Casimir bounds for Mn₇ as a centred wheel with 6 spokes

Sites 1…6 are Mn²⁺ (s = 5/2); site 7 is Mn³⁺ (s = 2). H = Σ J Sᵢ·Sⱼ over 12 bonds (model values, cm⁻¹):
J = 6 on 1–2, 1–6, 2–3, 3–4, 4–5, 5–6
J = −4 on 1–7, 2–7, 3–7, 4–7, 5–7, 6–7
Bound E₀, the lowest of its 233,280 energies, by splitting H into solvable pieces.

Bounds are rounded outwards (lower ones down, upper ones up). Gaps, the slack and its shares come from the printed numbers.

If H is a sum of pieces, E₀ is at least the sum of their lowest eigenvalues. S(A) sums the spins on the sites A, so S(A)² = Σ s(s+1) + 2Σ Sᵢ·Sⱼ. Two such spins of sizes a and b, coupled to c (written a ⊗ b → c), have S(A)·S(B) = [c(c+1) − a(a+1) − b(b+1)]/2. Images are under the 12 symmetries generated by (2 6)(3 5) and (1 2 3 4 5 6).

Minimizing each bond, E₀ ≥ −6×6×(5/2)×(5/2 + 1) − 6×4×2×(5/2) = −435. That would need S₁·S(2,6) = −2×8.75 = −17.5, below its minimum −15.

A star is a site with some of its neighbours. A linear program shares the couplings among stars:
  3 S₁·S(2,6) ≥ −3×(5/2)×(5 + 1) = −45; likewise S₂·S(1,3), S₃·S(2,4), S₄·S(3,5), S₅·S(4,6) and S₆·S(1,5)
  −4 S₁·S₇ ≥ −4×(5/2)×2 = −20; likewise S₂·S₇, S₃·S₇, S₄·S₇, S₅·S₇ and S₆·S₇
Pairs in several pieces get their full J: 2×3 = 6 on 1–2 (and pairs equivalent by symmetry). So E₀ ≥ −6×45 − 6×20 = −390. Triangles such as S(1,2,7)² gain nothing. Bicliques such as S(1,3)·S(2,7) gain nothing.

S(A)², S(B)² and S(A)·S(B) commute, so mixed pieces are solvable too, bonded or not:
  −4 S₇·S(1…6) + (7/4) S(1…6)² is least at 2 ⊗ 2 → 4: −4×4 + (7/4)×6 = −11/2
  −(7/4) S₁·S(3,4,5) + (5/8) S(3,4,5)² is least at 5/2 ⊗ 7/2 → 6: −(7/4)×(35/4) + (5/8)×(63/4) = −175/32 [6 images]
  −(5/4) S₁·S₃ ≥ −(5/4)×(5/2)×(5/2) = −125/16; likewise S₁·S₅, S₂·S₄, S₂·S₆, S₃·S₅ and S₄·S₆
Pairs in several pieces get their full J: 7/2 + 2×5/4 = 6 on 1–2; 7/2 + 5/4 − 5/4 − 2×7/4 = 0 on 1–3; 7/2 − 2×7/4 = 0 on 1–4 (and pairs equivalent by symmetry). Subtract the squares' s(s+1) terms, (87/4)×(35/4) = 3045/16. So E₀ ≥ −11/2 − 6×175/32 − 6×125/16 − 3045/16 = −551/2.

Any state's mean energy bounds E₀ from above. A collinear state with 2, 4, 6 down frustrates 2–7, 4–7, 6–7 and gives −6×37.5 − 3×20 + 3×20 = −225. In a coupled state Sᵢ acts as gᵢS(A) (projection theorem), with g = 1 at first. Joining A to B adds the energy K times the product S(A)·S(B), where K = Σ J gᵢgⱼ over the bonds between them:
  Align S(2,6) to 5: g = 1/2.
  Align S(3,5) to 5: g = 1/2.
  S(3,5) with S₄, 5 ⊗ 5/2 → 5/2: product (8.75 − 30 − 8.75)/2 = −15, K = 2×6×(1/2) = 6, energy −90; g scales by (30 − 15)/8.75 = 12/7 and −5/7.
  S₁ with S(3,4,5), 5/2 ⊗ 5/2 → 5: product (30 − 8.75 − 8.75)/2 = 6.25, K = 0, energy 0; g scales by 1/2 and 1/2.
  S(1,3,4,5) with S(2,6), 5 ⊗ 5 → 1: product (2 − 30 − 30)/2 = −29, K = 2×6×(1/2)×(1/2) + 2×6×(3/7)×(1/2) = 39/7, energy −1131/7; g scales by 1/2 and 1/2.
  S(1…6) with S₇, 1 ⊗ 2 → 3: product (12 − 2 − 6)/2 = 2, K = −3×4×(1/4) − 2×4×(3/14) − 4×(−5/28) = −4, energy −8.
So E₀ ≤ −90 − 1131/7 − 8 = −1817/7, with S = 3.

method | certified E₀ | relative gap to −267.45
12 bonds | ≥ −435.00 | 63%
+ 81 stars | ≥ −390.00 | 46%
+ 6 triangles | ≥ −390.00 | 46%
+ 6 bicliques | ≥ −390.00 | 46%
13 pieces as above | ≥ −275.50 | 3.0%
SDP, ⟨O†O⟩ ≥ 0 for O linear in the spins (4 moments, <0.1 s) | ≥ −327.01 | 22%
SDP, O quadratic (34 moments, <0.1 s) | ≥ −268.50 | 0.39%
collinear | ≤ −225.00 | 16%
coupled | ≤ −259.57 | 2.9%
matrix-product state (80 multiplets kept, S = 3, 0.9 s) | ≤ −267.45 | 0

Uncertified ⟨Sᵢ·Sⱼ⟩, averaged over images, in the matrix-product state (coupled state in brackets): −7.21 (−6.99) on 1–2, 0.33 (0.33) on 1–7. The last split's slack, −267.45 + 275.5 = 8.05, divides among its pieces by how far their means in that state (from unrounded correlations) exceed their minima:
piece | mean | minimum | share with images
−1.75 S₁·S(3,4,5) + 0.625 S(3,4,5)² | −4.755 | −175/32 | 53%
−1.25 S₁·S₃ | −7.35 | −7.8125 | 34%
−4 S₇·S(1…6) + 1.75 S(1…6)² | −4.5 | −5.5 | 12%
Rounding makes the shares total 99%.